Rydberg blockade on a king's graph with vacancies (19 atoms), at detuning Δ = 1

19 atoms sit on a square grid of spacing 1 (dots are empty):
  1  2  3  4  .
  5  6  7  8  9
 10 11 12 13 14
 15 16  . 17  .
  .  .  . 18 19
A radius of 1.6 blockades 47 pairs. No such pair may be doubly excited. In units of half the Rabi frequency, H = −Σ σˣᵢ − Δk on the allowed configurations, where k counts excited atoms and Δ = 1. Bound the lowest energy E₀.

Bounds, including those on Hψ/ψ, ⟨k⟩ and the cliques' levels, are rounded outwards (lower ones down, upper ones up). Widths come from the printed bounds.

Keeping the blockade only inside the cliques {1,2,5,6}, {3,4,7,8}, {9,13,14}, {10,11,15,16}, {12}, {17,18,19} enlarges the space, which can only lower the energy. Each clique is then a superatom whose drive grows as √size, with lowest level −(1 + √(1 + 4×4))/2 > −2.562, −(1 + √(1 + 4×3))/2 > −2.303 and −(1 + √(1 + 4×1))/2 > −1.619, so E₀ ≥ −3×2.562 − 2×2.303 − 1.619 = −13.911.

Off-diagonal elements are ≤ 0, so E₀ ≥ min Hψ/ψ for any ψ > 0 (Barta). The N(k) configurations with k excitations leave at most F(k) atoms free to be excited. Take ψ = 0.74ᵏ. Then Hψ/ψ (last column) is lowest for an excited set that leaves the most free:
k | N | such a set | its free atoms | F | −k/0.74 − k − 0.74F ≥
0 | 1 | {} | {1…19} | 19 | −14.06
1 | 19 | {18} | {1…16} | 16 | −14.2
2 | 124 | {1,18} | {3,4,7…16} | 12 | −13.59
3 | 349 | {4,14,18} | {1,2,5,6,10,11,12,15,16} | 9 | −13.72
4 | 425 | {1,3,9,18} | {10,11,12,15,16} | 5 | −13.11
5 | 188 | {4,12,14,15,18} | {1,2,5} | 3 | −13.98
6 | 22 | {1,3,9,10,12,18} | {} | 0 | −14.11
So this ψ gives E₀ ≥ −14.20. From above, ψ = 0.75ᵏ weights the rows by N×0.5625ᵏ ≈ 1, 10.7, 39.2, 62.1, 42.5, 10.6, 0.697. The unrounded weights give ⟨k⟩ ≥ 3.013, so E₀ ≤ −(1 + 2/0.75)⟨k⟩ ≤ −11.04.

Now let ψ be any function of k. Barta gives E₀ ≥ −13.59 if every ratio r(k) = ψ(k+1)/ψ(k) has F(k)r(k) ≤ 13.59 − k − k/r(k−1). Rounding each down:
  r(0) = 13.59/19 → 0.7152
  r(1) = (13.59 − 1 − 1/0.7152)/16 → 0.6994
  r(2) = (13.59 − 2 − 2/0.6994)/12 → 0.7275
  r(3) = (13.59 − 3 − 3/0.7275)/9 → 0.7184
  r(4) = (13.59 − 4 − 4/0.7184)/5 → 0.8044
  r(5) = (13.59 − 5 − 5/0.8044)/3 → 0.7913
and finally 13.59 − 6 − 6/0.7913 ≈ 0.0075 ≥ 0. This is a tridiagonal eigenproblem with squared off-diagonals (k+1)F(k) = 19, 32, 36, 36, 25, 18. Rayleigh's upper bound replaces F(k) by its mean (k+1)N(k+1)/N(k), giving 19, 2²×124/19 ≈ 26.1, 3²×349/124 ≈ 25.3, 4²×425/349 ≈ 19.5, 5²×188/425 ≈ 11.1, 6²×22/188 ≈ 4.21.

Barta's and Rayleigh's bounds, each optimized separately, with parameters counted after symmetry and widths relative to the 5.68 that driving provably gains below −6:
  ψ(k), from the two tridiagonal eigenvalues (6 parameters): [−13.5892, −11.1078], 44%
  a factor per excited atom (18 parameters, 0.1 s): [−13.1532, −11.6180], 27%
  × a function of k (23 parameters): [−12.6262, −11.6296], 18%
  × a factor per free atom (38 parameters, 0.3 s): [−11.9390, −11.6742], 4.7%
  × pair factors at distance 2 in the blockade graph (83 parameters, 0.9 s): [−11.8322, −11.6768], 2.7%
  eigenvector (all 1128 configurations): [−11.6801, −11.6800]

Elsewhere ψ(k) gives [−4.06, −3.71] at Δ = −4, [−10.34, −8.52] at Δ = 0, [−17.71, −14.76] at Δ = 2 and [−120.89, −120.21] at Δ = 20. For large Δ the ends approach −6Δ − 18/Δ and −6Δ − 4.21/Δ.